The ground-state spin of spins 3/2 on a trivalent cage of 3 triangles, 3 pentagons and 3 hexagons

All 14 sites have spin s = 3/2. H = Σ J Sᵢ·Sⱼ over 21 bonds:
J = 1 on the path 1–2–…–14, 1–3, 1–6, 2–9, 4–11, 5–13, 7–14, 8–14, 10–12
Without diagonalizing, which total spin from 0 to 21 has the least energy E(S)? M is the total Sᶻ.

Bounds are rounded outwards (lower ones down, upper ones up). Differences and the percentage come from the printed bounds.

Lieb–Mattis fails on the loop 1–2–3–1, with its 3 antiferromagnetic bonds. A best collinear state turns 2, 4, 6, 8, 10, 13 down and frustrates 1–3, 7–14, 11–12, for an energy −47.25 + 2×6.75 = −33.75 and |M| = 3. A matrix-product state certifies E(0) ≤ −42.976. Any sector with a lower bound above that is out.

Split H − 3.75M into solvable pieces, whose minima add up to a lower bound. S(A) sums the spins on the sites A, and a ⊗ b → c gives the sizes of two spins and of their sum. M′ is a piece's own M:
  0.75 S₁·S₆ − 1.25M′ is least at 3/2 ⊗ 3/2 → 1: 0.75×(−2.75) − 1.25×1 = −3.3125; likewise S₃·S₄, S₄·S₁₁, S₆·S₇, S₁₂·S₁₃ and S₁₃·S₁₄
  0.75 S₂·S₉ − 1.25M′ is least at 3/2 ⊗ 3/2 → 1: 0.75×(−2.75) − 1.25×1 = −3.3125; likewise S₈·S₉ and S₉·S₁₀
  0.75 S₄·S₅ − 1.25M′ is least at 3/2 ⊗ 3/2 → 1: 0.75×(−2.75) − 1.25×1 = −3.3125; likewise S₅·S₆ and S₅·S₁₃
  0.25 S₄·S(3,5,11) is least at 3/2 ⊗ 9/2 → 3: 0.25×(−8.25) = −2.0625; likewise S₆·S(1,5,7) and S₁₃·S(5,12,14)
  0.25 S₉·S(2,8,10) is least at 3/2 ⊗ 9/2 → 3: 0.25×(−8.25) = −2.0625
  0.5 S(1,2,3)² − 2.5M′ is least at spin 3/2: 0.5×3.75 − 2.5×(3/2) = −1.875; likewise S(7,8,14)² and S(10,11,12)²
Bonds in several pieces get their full J: 0.75 + 0.25 = 1 on 1–6, 2–9, 4–5 (and bonds equivalent by symmetry). The pieces' fields total 2.5 + 1.25 = 3.75 on 1, 2, 3, 7, 8, 10, 11, 12, 14; 3×1.25 = 3.75 on 4, 5, 6, 9, 13. Subtract the squares' s(s+1) terms, 16.875. The sum is −6×3.3125 − 3×3.3125 − 3×3.3125 − 3×2.0625 − 2.0625 − 3×1.875 − 16.875 = −70.5, so at M = S, E(S) ≥ −70.5 + 3.75S. That reaches −42.976 at S ≈ 7.34, and excludes S ≥ 8.

A moment bound minimizes ⟨H⟩ requiring only ⟨O†O⟩ ≥ 0 for spin polynomials O of a given degree (at degree 3, scalars and vectors on connected sites), and that S² acts as S(S+1) in the moments used. Optimality adds two facts about a sector's lowest state: ⟨[H, Sᵢ·Sⱼ×Sₖ]⟩ = 0, and ⟨[O, [H, O]]⟩ ≥ 0 for O = Σ c Sᵢ·Sⱼ. Certified bounds on E(S) (costs are for S = 0), with a dash where one wasn't run:
S | multiplets | degree 1 (21 moments, <0.1 s) ≥ | degree 2 (772, 1 s) ≥ | + optimality (772, 2 s) ≥ | + degree 3 (2594, 11 s) ≥ | trial ≤
0 | 679,172 | −57.531 | −43.925 | −43.741 | −43.289 | −42.976
1 | 1,933,204 | −57.971 | −43.871 | −43.701 | −43.294 | −42.710
2 | 2,899,806 | −57.665 | −43.341 | −43.189 | −42.843 | –
3 | 3,464,006 | −56.790 | −42.306 | – | – | –
4 | 3,599,946 | −55.338 | −40.781 | – | – | –
5 | 3,365,362 | −53.505 | −38.833 | – | – | –
6 | 2,874,456 | −51.306 | −36.477 | – | – | –
7 | 2,260,856 | −48.739 | −33.718 | – | – | –
The spins not listed are already excluded.

Degree 1 removes none; degree 2 removes S = 3 to 7; optimality removes none; degree 3 removes S = 2. E(0) is enclosed to 0.313 (0.73% of 42.976). The bounds don't decide between S = 0 and 1. The trial energy for S = 1 is 0.266 above that for 0, and E(1) is enclosed to 0.584. The collinear 3 is ruled out.

Uncertified, symmetrized ⟨Sᵢ·Sⱼ⟩ at S = 0 in the last relaxation (trial state in brackets), for one bond of each symmetry class: −1.70 (−1.69) on 1–2, −1.17 (−1.14) on 1–3, −2.50 (−2.46) on 1–6, −2.63 (−2.62) on 2–9, −2.24 (−2.24) on 4–5.